The second gap of the optical superlattice 2 cos 6x + 2.5 cos 8x

An atom on the infinite line has H = −d²/dx² + V with V = 2 cos 6x + 2.5 cos 8x, of period π, in recoil units. Bound the gap between bands 2 and 3.

Bounds are rounded outwards (lower ones down, upper ones up). Percentages, and bounds on the gap for this V, come from the printed numbers.

V is even, so by Floquet theory gap n lies between the levels aₙ and bₙ that grow out of cos nx and sin nx. Here they are a₂ and b₂, of period π. Subdividing the period proves V ≥ v = −4.09, against −4.5 from the amplitudes alone.

a₂ is the second level among 1, cos 2x, cos 4x, …, where
V × 1 = 2 cos 6x + 2.5 cos 8x
V cos 2x = cos 4x + 1.25 cos 6x + cos 8x + 1.25 cos 10x
V cos 4x = cos 2x + 1.25 cos 4x + cos 10x + 1.25 cos 12x
V cos 6x = 1 + 1.25 cos 2x + cos 12x + 1.25 cos 14x
V cos 8x = 1.25 + cos 2x + cos 14x + 1.25 cos 16x
Twice the mean of f(H − E)g, for f and g up to cos 8x, is the matrix

  [−2E, 0, 0, 2, 2.5]
  [0, 4 − E, 1, 1.25, 1]
  [0, 1, 17.25 − E, 0, 0]
  [2, 1.25, 0, 36 − E, 0]
  [2.5, 1, 0, 0, 64 − E]

At E = 3.862 its pivots in Gaussian elimination (exact in sign) are −7.72, 0.138, 6.14, 7.97 and −0.588. As two are negative, min–max gives a₂ < 3.862. On the omitted waves H − E ≥ q² + v − E, where q ≥ 10 is the wave number. So the Schur complement is at least the matrix minus Σ uuᵀ/(q² + v − E), with u each wave's column of couplings. For the lower bound take E = 3.846:

omitted | u | denominator
cos 10x | (0, 1.25, 1, 0, 0) | 100 − 4.09 − 3.846 = 92.064
cos 12x | (0, 0, 1.25, 1, 0) | 144 − 4.09 − 3.846 = 136.064
cos 14x | (0, 0, 0, 1.25, 1) | 196 − 4.09 − 3.846 = 188.064
cos 16x | (0, 0, 0, 0, 1.25) | 256 − 4.09 − 3.846 = 248.064

The entries that change are
(2, 2): 0.154 − 1.5625/92.064 ≈ 0.137028
(2, 3): 1 − 1.25/92.064 ≈ 0.986422
(3, 3): 13.404 − 1/92.064 − 1.5625/136.064 ≈ 13.381654
(3, 4): 0 − 1.25/136.064 ≈ −0.009187
(4, 4): 32.154 − 1/136.064 − 1.5625/188.064 ≈ 32.138342
(4, 5): 0 − 1.25/188.064 ≈ −0.006647
(5, 5): 60.154 − 1/188.064 − 1.5625/248.064 ≈ 60.142384

The pivots become −7.69, 0.137, 6.28, 8.34 and 3.00. As only one is negative, a₂ ≥ 3.846.

b₂ is the lowest level among sin 2x, sin 4x, sin 6x, …, where
V sin 2x = −sin 4x − 1.25 sin 6x + sin 8x + 1.25 sin 10x
V sin 4x = −sin 2x − 1.25 sin 4x + sin 10x + 1.25 sin 12x
V sin 6x = −1.25 sin 2x + sin 12x + 1.25 sin 14x
V sin 8x = sin 2x + sin 14x + 1.25 sin 16x
V sin 10x = 1.25 sin 2x + sin 4x + sin 16x + 1.25 sin 18x
Up to sin 10x the matrix is

  [4 − E, −1, −1.25, 1, 1.25]
  [−1, 14.75 − E, 0, 0, 1]
  [−1.25, 0, 36 − E, 0, 0]
  [1, 0, 0, 64 − E, 0]
  [1.25, 1, 0, 0, 100 − E]

At E = 3.825 its pivots are 0.175, 5.21, 13.5, 31.5 and −2.34. As one is negative, b₂ < 3.825. For the lower bound take E = 3.824:

omitted | u | denominator
sin 12x | (0, 1.25, 1, 0, 0) | 144 − 4.09 − 3.824 = 136.086
sin 14x | (0, 0, 1.25, 1, 0) | 196 − 4.09 − 3.824 = 188.086
sin 16x | (0, 0, 0, 1.25, 1) | 256 − 4.09 − 3.824 = 248.086
sin 18x | (0, 0, 0, 0, 1.25) | 324 − 4.09 − 3.824 = 316.086

The entries that change are
(2, 2): 10.926 − 1.5625/136.086 ≈ 10.9145
(2, 3): 0 − 1.25/136.086 ≈ −0.0092
(3, 3): 32.176 − 1/136.086 − 1.5625/188.086 ≈ 32.1603
(3, 4): 0 − 1.25/188.086 ≈ −0.0066
(4, 4): 60.176 − 1/188.086 − 1.5625/248.086 ≈ 60.1644
(4, 5): 0 − 1.25/248.086 ≈ −0.0050
(5, 5): 96.176 − 1/248.086 − 1.5625/316.086 ≈ 96.1670

The pivots become 0.176, 5.23, 13.6, 32.2 and 1.90. As none is negative, b₂ ≥ 3.824.

So 0.021 ≤ a₂ − b₂ ≤ 0.038. With other numbers of waves in each sector:

waves | b₂ | a₂ | uncertainty/gap | time
2 | [3.815, 3.908] | [3.78, 4.01] | 1401% | 3 ms
3 | [3.822, 3.860] | [3.839, 3.925] | 538% | 3 ms
4 | [3.823, 3.844] | [3.845, 3.878] | 234% | 2 ms
5 | [3.82437, 3.82457] | [3.846, 3.862] | 70% | 2 ms
6 | [3.824379, 3.824391] | [3.84743, 3.84759] | 0.75% | 2 ms
7 | [3.8243793, 3.8243853] | [3.847436, 3.847463] | 0.14% | 2 ms
8 | [3.8243794, 3.8243806] | [3.8474373, 3.8474422] | 0.026% | 2 ms
9 | [3.82437945, 3.82437947] | [3.84743744, 3.84743810] | 0.0029% | 2 ms
10 | [3.82437945, 3.82437946] | [3.84743745, 3.84743746] | 8.7×10⁻⁵% | 2 ms

The gap therefore lies in [0.02305799, 0.02305801].

No sum of the steps 6 and 8 takes wave number −2 to 2, so this gap opens only through scattering that includes a backward step.

Changing one amplitude:

amplitude of cos 8x | a₂ − b₂
−2.5 | [−0.0196, −0.0195]
0 | 0, as the period shortens
1.25 | [0.0110, 0.0111]
2.5 | [0.0230, 0.0231]
5 | [0.0497, 0.0498]
7.5 | [0.0802, 0.0803]